Lattice gas on the Shastry–Sutherland lattice, with a hard core, V₄ and V₅

The infinite Shastry–Sutherland lattice has sites (1,−2), (−2,−1), (2,1), (−1,2), repeated with periods (6,0) and (0,6), with metric R² = x² + y². Each site has an occupation n = 0 or 1, and H = Σ V nᵢnⱼ, counting each pair once, with couplings labelled by symmetry class. No two particles may form a pair of class 1, 2 or 3.

class | R² | example | pairs per site
1 | 8 | (4,−1) to (2,1) | 1/2
2 | 10 | (2,1) to (−1,2) | 2
3 | 20 | (−2,−1) to (2,1) | 1
4 | 32 | (1,−2) to (5,2) | 1/2
5 | 34 | (1,−2) to (−4,1) | 2

Bound the least energy per site E₀ at each density θ from 0 to close packing, for (V₄, V₅) = (−10, 7) and (−5, −3).

With spatial averages θ = ⟨n⟩ and P = ⟨nᵢnⱼ⟩, the energy per site is E = (1/2)V₄P₄ + 2V₅P₅. An inequality that holds in every state of a small cluster can be averaged over all the cluster's symmetry images. That makes it a linear constraint on these moments in any configuration, periodic or not. Below, a, b, c, … are the values on a cluster's sites, in order, and brackets give the classes of their pairs. Coexisting domains of two structures attain the chord between their points (θ, E). Kanamori's method proves a chord to be E₀ by writing E minus the chord as a sum of nonnegative terms.

For (−10, 7), E = −5P₄ + 14P₅. A search of periodic cells suggests these structures, with moments (θ, P₄, P₅):
I: the empty lattice; (0, 0, 0); E = 0
II: particles only where x − y ≡ 1, 2 mod 9 (12-site cell); (1/6, 1/6, 0); E = −5/6
III: particles only where x − y ≡ 1 mod 3 (4-site cell); (1/4, 0, 0); E = 0

On the pair a (1,−2), b (5,2) [in class 4], L₁ = ⟨b(1−a)⟩ = θ − P₄ ≥ 0.
Chord I–II is exact, as E + 5θ = 5L₁ + 14P₅ ≥ 0.
On the 7-site cluster a (1,−2), b (−2,−1), c (4,−1), d (2,1), e (−1,2), f (5,2), g (1,4), add these lines, whose means follow the arrows:
  a − (b + c + d + e + g) → −4θ
  −2af → −2P₄
  bg + ce + cg → 3P₅
  bc − ag → 0, in a further class 6, with R² = 36
Over 17 allowed states the least sum is −1, so L₂ = 1 − 4θ − 2P₄ + 3P₅ ≥ 0.
Chord II–III is exact, as E − (10θ − 5/2) = (5/2)L₂ + (13/2)P₅ ≥ 0.
On the square a (1,−2), b (−2,−1), c (2,1), d (−1,2) [all pairs excluded], only one particle fits, so L₃ = 1 − 4θ ≥ 0.
Also 1/4 − θ = (1/4)L₃, so III is close-packed.

So at chemical potential μ the ground state has θ = 1/6 for −5 < μ < 10. A linear program at fixed θ also bounds E₀, starting from the range that the one-site moment leaves each term alone (Fréchet's inequalities). The table gives its bound at the θ of II and III as larger clusters are admitted, and the worst gap there, relative to |E| = 5/6 of II.

θ | 1/6 | 1/4 | gap
each term alone (Fréchet) | −5/6 | −5/4 | 150%
plus L on ≤ 4 sites | −5/6 | −5/4 | 150%
plus L on ≤ 7 sites | −5/6 | 0 | 0

For (−5, −3), E = −(5/2)P₄ − 6P₅. The candidates are:
I: θ = 0, E = 0
IV: particles only at (4,−7), (−1,−4), (7,−2), (2,1), (−7,2), (−2,5), (8,7), (−5,10), with periods (18,0), (0,18) (36-site cell); (2/9, 2/9, 1/9); E = −11/9
V: particles only at (−10,−11), (14,−11), (5,−10), (−5,−8), (10,−7), (−10,−5), (−1,−4), (5,−4), (10,−1), (16,−1), (−4,1), (2,1), (7,4), (13,4), (−8,5), (2,7), (−13,8), (7,10), (−8,11), (−2,11), (−13,14), (11,14), (−5,16), (1,16), with periods (30,0), (0,30) (100-site cell); (6/25, 4/25, 3/25); E = −28/25
VI: particles only where y ≡ 4, 11 mod 12 (8-site cell); (1/4, 0, 1/8); E = −3/4

On (4,−1), (−1,2), (1,4) [bc excluded; ab, ac in class 5], the integer N = b+c−a has ⟨N⟩ = θ and ⟨N²⟩ = 3θ − 4P₅, so N(N−1) ≥ 0 gives L₄ = θ − 2P₅ ≥ 0.
Chord I–IV is exact, as E + (11/2)θ = (5/2)L₁ + 3L₄ ≥ 0.
On (1,−2), (−1,2), (5,2) [ab excluded; ac in 4; bc in 6], (a+b−c)(a+b−c−1) ≥ 0 gives θ − P₄ − P₆ ≥ 0. On a (1,−2), b (−2,−1), c (2,1), d (−1,2), e (1,4) [ab, ac, ad, bc, bd, cd, ce, de excluded; be in 5; ae in 6], N = a+b+c+d+e has ⟨N⟩ = 5θ and ⟨N²⟩ = 5θ + 2P₅ + 2P₆, so (N−1)(N−2) ≥ 0 gives 1 − 5θ + P₅ + P₆ ≥ 0. Adding these two cancels P₆ and leaves L₅ = 1 − 4θ − P₄ + P₅ ≥ 0.
Chord IV–V is exact, as E − ((23/4)θ − 5/2) = (17/4)L₄ + (5/2)L₅ ≥ 0.
On a (2,−5), b (−1,−4), c (1,−2), d (−2,−1), e (4,−1), f (−4,1), g (2,1), k (8,1), l (−1,2), m (5,2), o (1,4), p (7,4), r (−2,5), s (4,5), t (2,7), add:
  −(a + d + e + k + s) − 2(c + g + l + m + o) → −15θ
  −gr → −P₄
  −(bf + pt) → −2P₅
  am + ck − (cs + dm) → 0, in a further class 7, with R² = 58
  ak − ds → 0, in a further class 9, with R² = 72
Over 295 allowed states the least sum is −4, so L₆ = 4 − 15θ − P₄ − 2P₅ ≥ 0.
Chord V–VI is exact, as E − (37θ − 10) = (1/2)L₄ + (5/2)L₆ ≥ 0.
So θ = 2/9 for −11/2 < μ < 23/4 and θ = 6/25 for 23/4 < μ < 37. At θ = 2/9 the linear program's bound, with Fréchet's inequalities always kept, drops from −11/9 to −17/9 without L₄. No other single L matters there.

The searches whose results were kept took 0.5 s, with candidate clusters and inequalities already listed.